Density-matrix conditions for a bow tie in the Hubbard model

The five sites have one orbital each, and the six bonds are 1–2–3, 4–5, 1–3, 1–4 and 1–5. The Hamiltonian is H = −t Σ hᵢⱼ + U Σ nᵢ↑nᵢ↓, where hᵢⱼ = Σσ (c†ᵢσ cⱼσ + h.c.) hops along a bond. Here t = 1 and U = 4, so energies are in units of t.

We bound E₀, the lowest energy of this finite lattice model with five electrons and any spin, by minimizing ⟨H⟩ under conditions that every two-electron density matrix obeys. The dual solutions are verified in interval arithmetic.

Bounds are rounded outwards (lower ones down, upper ones up). Gaps, gains and their percentages come from the printed numbers, and those marked ≤ are rounded up.

The one-electron levels are −2.562, −1, 1 (twice) and 1.562, so five free electrons leave an open shell, with one in the two orbitals at 1. The best determinant found gives E₀ ≤ −2.049 and a numerical eigenvector of spin 1/2 over 100 determinants gives E₀ ≤ −2.646, a correlation energy of 0.597.

Averaged over spin rotations and the eight permutations of the sites that preserve H, the one- and two-electron density matrices have 44 distinct entries, which fix ⟨H⟩ and are tied by ⟨Σnᵢ⟩ = 5 and ⟨c†c(Σnᵢ − 5)⟩ = 0. Condition D asks for ⟨A†A⟩ ≥ 0 for every combination A of products cc, which gives blocks of 15 singlet and 10 triplet pairs. Alone, it lets all 10 electron pairs take the ground state of two electrons with the one-body terms divided by 4. That energy is at least −1.0158 for a singlet and −0.8904 for a triplet, so E₀ ≥ 10×(−1.0158) = −10.1580. This puts 4.30 electrons in one orbital.

Q does the same for c†c†, and G for c†c less a constant, with 25 charge and 25 spin operators. T1 and T2 ask for ⟨A†A + AA†⟩ ≥ 0 with A made of ccc or of c†cc, in which three-electron terms cancel; T2 has 125 spin-½ and 50 spin-3/2 operators. Symmetry splits the blocks further.

conditions | largest block | seconds | E₀ ≥ | gap/correlation energy
DQ | 6 | 0.05 | −3.647 | 168%
DG | 7 | 0.06 | −3.184 | 90%
DQG | 7 | 0.08 | −3.069 | 71%
DQG + T1 | 10 | 0.09 | −2.780 | 22%
DQG + T2 terms within a bond | 11 | 0.1 | −3.053 | 68%
DQG + T2 terms on any two sites | 17 | 0.1 | −2.950 | 51%
DQG + T1 + T2 | 32 | 0.2 | −2.730 | 14%
DQG at Sᶻ = ½, without the spin average | 13 | 0.2 | −2.847 | 34%

The optima found violate the missing conditions by these lowest eigenvalues, for A with a unit vector of coefficients over distinct products of spin orbitals.

optimum | Q (singlet, triplet) | G (charge, spin) | T1 (spin ½, 3/2) | T2 (spin ½, 3/2)
D | −1.4, −1.4 | −1.7, −6.4 | −1.4, −1.4 | −6.4, −6.4
DQ | imposed | −0.16, −0.27 | −0.13, −0.12 | −0.33, −0.32
DG | −0.057, −0.011 | imposed | −0.063, −0.050 | −0.11, −0.057
DQG | imposed | imposed | −0.045, −0.059 | −0.060, −0.061
DQG + T1 | imposed | imposed | imposed | −0.042, −0.022

A most violated T2 operator at the DQG optimum has 0%, 15% and 85% of its weight on one, two and three sites. Of the 0.339 that T1 and T2 gain together, T1 alone brings 85% and T2 within bonds 5%. Taking one block out of DQG lowers its unrounded bound by 0.179 for G's spin block, 0.096 for Q's singlets, 0.094 for D's singlets, 0.012 for G's charge block and 0.002 for Q's triplets, and by under 0.001 for D's triplets. Some of the uncertified optimal moments compare with the symmetry-averaged trial state's as follows.

moment | DQ | DQG | all five | trial state
⟨n₁⟩ | 0.975 | 0.957 | 0.954 | 0.942
⟨n₂⟩ | 1.006 | 1.011 | 1.011 | 1.014
⟨n₁↑n₁↓⟩ | 0.080 | 0.088 | 0.111 | 0.113
⟨n₂↑n₂↓⟩ | 0.062 | 0.087 | 0.098 | 0.099
⟨h₁₂⟩ | 0.740 | 0.762 | 0.760 | 0.776
⟨h₂₃⟩ | 0.997 | 0.883 | 0.850 | 0.791
⟨S₁·S₂⟩ | −0.255 | −0.188 | −0.162 | −0.169
⟨S₂·S₃⟩ | −0.563 | −0.286 | −0.215 | −0.185
natural occupation 2 | 1.765 | 1.717 | 1.676 | 1.646
natural occupation 3 | 0.508 | 0.569 | 0.587 | 0.619
natural occupation 4 | 0.508 | 0.569 | 0.587 | 0.619

As the electron number N varies, the first three rungs give these lower bounds. A dash marks a correlation energy that is too small to divide by.

N | best determinant | trial spin | E₀ ≤ | DQ | DG | DQG | last gap/correlation energy
2 | −4.22004 | 0 | −4.51689 | −4.51690 | −4.51690 | −4.51690 | ≤0.01%
3 | −4.611 | 1/2 | −5.036 | −5.330 | −5.101 | −5.083 | 11%
4 | −4.079 | 0 | −4.979 | −5.628 | −5.073 | −5.045 | 7.3%
5 | −2.049 | 1/2 | −2.646 | −3.647 | −3.184 | −3.069 | 71%
6 | 0.678 | 0 | 0.337 | −0.022 | −0.314 | 0.222 | 34%
7 | 4.439 | 3/2 | 4.439 | 4.438 | 3.486 | 4.438 | –